Temple and Schur bounds for V₅ as a centred tetrahedron

All 5 sites are V⁴⁺ (s = 1/2). H = Σ J Sᵢ·Sⱼ over 10 bonds (model values, cm⁻¹):
J = 120 on 3–4
J = 100 on 1–2, 1–3, 1–4, 2–3, 2–4
J = 80 on 3–5
J = 60 on 1–5, 2–5, 4–5
Bound E(S), the lowest energy of total spin S, and find the ground state's spin.

Bounds are rounded outwards (lower ones down, upper ones up), and the squared elements w and the terms of Schur's sum are rounded up. Errors and differences come from the printed numbers.

With S(…) summing spins, H is H₀ = 120 S₃·S₄ + 100 S₁·S(3,4) + 100 S(1,3,4)·S₂ + 60 S(1,2,3,4)·S₅ plus V = 20 S₃·S₅. If S(3,4), S(1,3,4) and S(1,2,3,4) have spins a, b and c, H₀ has Kambe's levels ε = 10 a(a+1) + 20 c(c+1) + 30 S(S+1) − 187.5. Also 20 S₃·S₅ ≥ −20×(1/2)×(1/2 + 1) = −15.

By Weyl, a sector's nth level is at least its nth ε − 15; ρ is this bound for n = 2. Its first Kambe state has ⟨H⟩ = η ≥ E, where each bond of V adds J × projection factors × the dot product of the groups it joins. V's squared elements w to other states follow from 6j symbols, and only nonzero ones are listed. Temple gives E ≥ η − Σw/(ρ − η) if η < ρ. The Schur complement gives E ≥ L if L < ρ and Σ w/(ε − 15 − L) ≤ η − L.

S = 1/2, 5 multiplets: (a, b, c) = (0, 1/2, 0) at ε = −165, (1, 1/2, 0) at −145, (0, 1/2, 1) at −125, (1, 1/2, 1) at −105, …
  η = −165 + 0 = −165, and ρ = −160.
  To (1, 1/2, 1) at −105: w = 20²×1/16 = 25
  To (1, 3/2, 1) at −105: w = 20²×1/8 = 50
  Temple: E ≥ −165 − 75/5 ≥ −180.00.
  Schur: L = −166.61 works, as 25/46.61 + 50/46.61 ≤ 0.537 + 1.073 = 1.61 ≤ 1.61.

S = 3/2, 4 multiplets: (a, b, c) = (0, 1/2, 1) at ε = −35, (1, 1/2, 1) at −15, (1, 3/2, 1) at −15, (1, 3/2, 2) at 65.
  η = −35 + 0 = −35, and ρ = −30.
  To (1, 1/2, 1) at −15: w = 20²×1/48 < 8.334
  To (1, 3/2, 1) at −15: w = 20²×1/96 < 4.167
  To (1, 3/2, 2) at 65: w = 20²×5/32 = 62.5
  Temple: E ≥ −35 − 75.001/5 ≥ −50.01.
  Schur: L = −37.41 works, as 8.334/7.41 + 4.167/7.41 + 62.5/87.41 ≤ 1.125 + 0.563 + 0.716 = 2.404 ≤ 2.41.

Diagonalization certifies −166.458 ≤ E(1/2) ≤ −166.457. Errors from that upper end, relative to η − E ≈ −165 + 166.457 = 1.457, with Schur and Ritz keeping the lowest Kambe states exactly:
  Weyl: ≥ −180 (930%)
  Temple: ≥ −180.00 (930%)
  1 to 3 states: ≥ −166.61 (11%), ≤ −165 (100%)

For other spins Weyl gives E(5/2) ≥ 200 from (1, 3/2, 2). So S = 1/2 is lowest, by between −37.41 + 166.457 = 129.047 and −35 + 166.458 = 131.458 cm⁻¹.